Moment hierarchy for the spin-1/2 Heisenberg model on the stacked Shastry–Sutherland lattice, J = (1, 1, 1)

Spins 1/2 sit on the infinite stacked Shastry–Sutherland lattice (identical layers directly above each other). Its 3D cell has four sites (A1 to A4), and A3(0,−1,0) is A3 shifted by (0,−1,0) cells. Each cell's 14 bonds form three symmetry classes:
class 1, J₁ = 1: A1–A3, A1–A3(0,−1,0), A1–A4, A1–A4(1,0,0), A2–A3, A2–A3(−1,0,0), A2–A4, A2–A4(0,1,0) (in a layer, making sheets)
class 2, J₂ = 1: A1–A2, A3–A4(1,1,0) (in a layer, making dimers)
class 3, J₃ = 1: A1–A1(0,0,1), A2–A2(0,0,1), A3–A3(0,0,1), A4–A4(0,0,1) (between layers, making chains)
H = Σ J Sᵢ·Sⱼ counts each bond once, with ħ = 1. Bound the ground-state energy per site, e.

Bounds and proved ranges are rounded outwards (lower ends down, upper ends up), and a tiny safety margin can shift even round values. Gaps and percentages come from the printed numbers.

Let c₁, c₂, c₃ be the means of ⟨S·S⟩ over each class. Then e = 2c₁ + 0.5 c₂ + c₃. Squares give a first bound. Their four-spin terms cancel by S×S = iS, and an unbonded pair is given its extreme S·S.
Let S be A1's spin, and L₁ the sum over A3, A3(0,−1,0), A4, A4(1,0,0), L₂ the spin of A2 and L₃ the sum over A1(0,0,1), A1(0,0,−1). For U = −3.9 S − 0.47 L₁ − 0.43 L₂ − 0.5 L₃ + iS×(0.93 L₁ + 0.85 L₂ + L₃) and V = 1.95 + S·(0.93 L₁ + 0.85 L₂ + L₃),
  0 ≤ U†·U + V² = 15.21 + 12.8079 S·L₁ + 11.8455 S·L₂ + 13.6 S·L₃ + 0.869575 L₁² + 1.58995 L₁·L₂ + 1.865 L₁·L₃ + 0.726775 L₂² + 1.705 L₂·L₃ + L₃².
On average S·L₁ = 4c₁, S·L₂ = c₂, S·L₃ = 2c₃, L₁² ≤ 5.5 + 2c₂, L₁·L₂ ≤ 0.5 + 2c₁, L₁·L₃ ≤ 2, L₂² = 0.75, L₂·L₃ ≤ 0.5 and L₃² ≤ 2, so 54.4115 c₁ + 13.58465 c₂ + 27.2 c₃ ≥ −893287/32000.
Multiplying by 0.03676 gives e ≥ −1.02617 + R, with the remainder R = −0.00017 c₁ + 0.00063 c₂ + 0.00013 c₃ (rounded away from zero). Since c₁ ≤ 1/4, c₂ ≥ −3/4 and c₃ ≥ −3/4, R ≥ −0.00062. So e ≥ −1.0268.

Any state bounds e from above. These repeat a unit along the given cell vectors, perhaps with commuting or disjoint gates on top, so that interval arithmetic can evaluate them on the infinite lattice.
optimized unit | repeated by | e ≤
eight unentangled spins | (1,0,0) (0,1,0) (0,0,2) | −0.625 + 10⁻⁶
eight spins with 28 commuting gates exp(−iθSᶻSᶻ), one a bond, in local axes | (1,0,0) (0,1,0) (0,0,2) | −0.7765
one 16-site cluster | (1,0,0) (0,1,2) (0,1,−2) | −0.7280
one 16-site cluster joined by four 4-site gates | (1,1,0) (1,0,−2) (1,−1,0) | −0.7804

The matrix ⟨P†Q⟩ over any list of operators is positive semidefinite in every state. A ground state averaged over symmetries keeps its energy, so entries can be equated under translations and 16 point operations, and many vanish or coincide by spin symmetries and time reversal. Optimizing over the remaining entries, or moments, is a semidefinite program, whose dual certificate is verified in interval arithmetic. The list is centred on A1, with 1 included, and reach is the sum of an operator's sites' distances from the centre, in bonds. For example, with A1, A3, A2 as sites 0 to 2, the matrix's real part, summed over components, includes
P \ Q | S₀ | S₁ | S₂ | iS₀×S₁ | iS₀×S₂
S₀ | 3/4 | c₁ | c₂ | −c₁ | −c₂
S₁ | c₁ | 3/4 | c₁ | c₁ | 0
S₂ | c₂ | c₁ | 3/4 | 0 | c₂
iS₀×S₁ | −c₁ | c₁ | 0 | 3/8 − (1/2)c₁ | (1/2)c₁
iS₀×S₂ | −c₂ | 0 | c₂ | (1/2)c₁ | 3/8 − (1/2)c₂

rung | operators added (how many) | moments | e ≥ | relative gap to −0.7804 | uncertified c₁, c₂, c₃ | seconds
1 | Sᵢ to reach 1 (8) | 10 | −1.8751 | 140% | −0.75, 0.75, −0.75 | <0.1
2 | Sᵢ to reach 2 (31) | 43 | −1.8751 | 140% | −0.75, 0.75, −0.75 | <0.1
3 | Sᵢ·Sⱼ on bonds to reach 3 (46) | 174 | −1.2003 | 54% | −0.36, 0.03, −0.50 | <0.1
4 | Sᵢ×Sⱼ on bonds to reach 3 (46) | 423 | −0.8733 | 12% | −0.27, 0.02, −0.34 | 0.2
5 | rank-2 SᵢSⱼ on bonds to reach 3 (46) | 423 | −0.8733 | 12% | −0.27, 0.02, −0.34 | 0.2
6 | products of spins two steps apart to reach 2 (123) | 1329 | −0.8510 | 9.0% | −0.26, 0.01, −0.33 | 2
7 | three-spin products to reach 2 (84) | 1329 | −0.8453 | 8.3% | −0.27, 0.06, −0.33 | 3
8 | Sᵢ to reach 3 (81); Sᵢ·Sⱼ on bonds to reach 4 (61); Sᵢ×Sⱼ on bonds to reach 4 (61); rank-2 SᵢSⱼ on bonds to reach 4 (61); products of spins two steps apart to reach 3 (213); three-spin products to reach 3 (232) | 4077 | −0.8334 | 6.8% | −0.27, 0.09, −0.33 | 52
Rank 2 is the symmetric traceless part of the tensor product, and pairs two steps apart get all three products. Three-spin products live on connected triples, as Sᵢ(Sⱼ·Sₖ) and Sᵢ·(Sⱼ×Sₖ). The levels of a three-arm star require c₁ + 2c₃ ≥ −1.25, but rungs 1, 2 and 3 have −2.25, −2.25 and −1.36. Rung 4 has −0.95.

Starting from rung 7's −0.8453, each group of operators is either dropped or extended by one shell, and the extensions' gains were used to choose rung 8:
operators | e ≥ if dropped | next reach (how many) | moments | e ≥ if extended
Sᵢ | −0.8660 | 3 (81) | 1847 | −0.8388
Sᵢ·Sⱼ on bonds | −0.8456 | 4 (61) | 1476 | −0.8452
Sᵢ×Sⱼ on bonds | −0.8648 | 4 (61) | 1610 | −0.8450
rank-2 SᵢSⱼ on bonds | −0.8453 | 4 (61) | 1757 | −0.8453
products of spins two steps apart | −0.8614 | 3 (213) | 2248 | −0.8433
three-spin products | −0.8510 | 3 (232) | 1472 | −0.8404
Dropping Sᵢ costs most, 0.0207 or 32% of that rung's gap. Of the extensions that were run, that of Sᵢ gains most, 0.0065 or 10% of that rung's gap. Adding Sᵢ·Sⱼ on bonds gained 0.6748 at first, but only 0.0003 of that is lost by dropping them now.

Rung 8 raises the −1.0268 worked out above to −0.8334, with a separate certificate that isn't printed. So −0.8334 ≤ e ≤ −0.7804, which is 0.1554 to 0.2084 below the unentangled state's −0.625. Diagonalizing 16 sites with periods (1,1,0) (1,0,−2) (1,−1,0) gives an uncertified −0.8596, which the lower bound rules out for the infinite lattice. Minimizing and maximizing a mean under rung 7 and e ≤ −0.7804 bounds it too.
symmetry-averaged mean | rung 8, uncertified | best trial state | proved range
c₁ | −0.275 | −0.299 | −0.346 to −0.129
c₂ | 0.090 | 0.202 | −0.302 to 0.248
c₃ | −0.329 | −0.283 | −0.433 to −0.183
S·S on A1–A2(1,0,0) (2 steps) | 0.164 | not run | ≥ −0.078
S·S on A1–A2(0,0,1) (2 steps) | −0.087 | not run | −0.308 to 0.180
S·S on A1–A2(1,0,1) (3 steps) | −0.164 | not run | −0.342 to 0.119
S·S on A1–A2(1,−1,1) (3 steps) | −0.191 | not run | not run
S·S on A1–A2(1,0,2) (4 steps) | 0.170 | not run | not run

At other values of the spin S, rung 7 and a state with commuting gates, its repeating unit and angles chosen afresh for each row, give these bounds, beside the rung's uncertified means, all divided by S²:
S | e/S² ≥ | e/S² ≤ | relative gap | c₁ | c₂ | c₃ | S·S on A1–A2(1,0,0)
1 | −2.9174 | −2.7932 | 4.4% | −1.02 | 0.56 | −1.15 | 0.77
3/2 | −2.7710 | −2.6930 | 2.9% | −1.02 | 0.71 | −1.09 | 0.85
2 | −2.7004 | −2.6438 | 2.1% | −1.01 | 0.78 | −1.07 | 0.88
5/2 | −2.6589 | −2.6146 | 1.7% | −1.01 | 0.83 | −1.05 | 0.90
3 | −2.6316 | −2.5952 | 1.4% | −1.01 | 0.85 | −1.05 | 0.92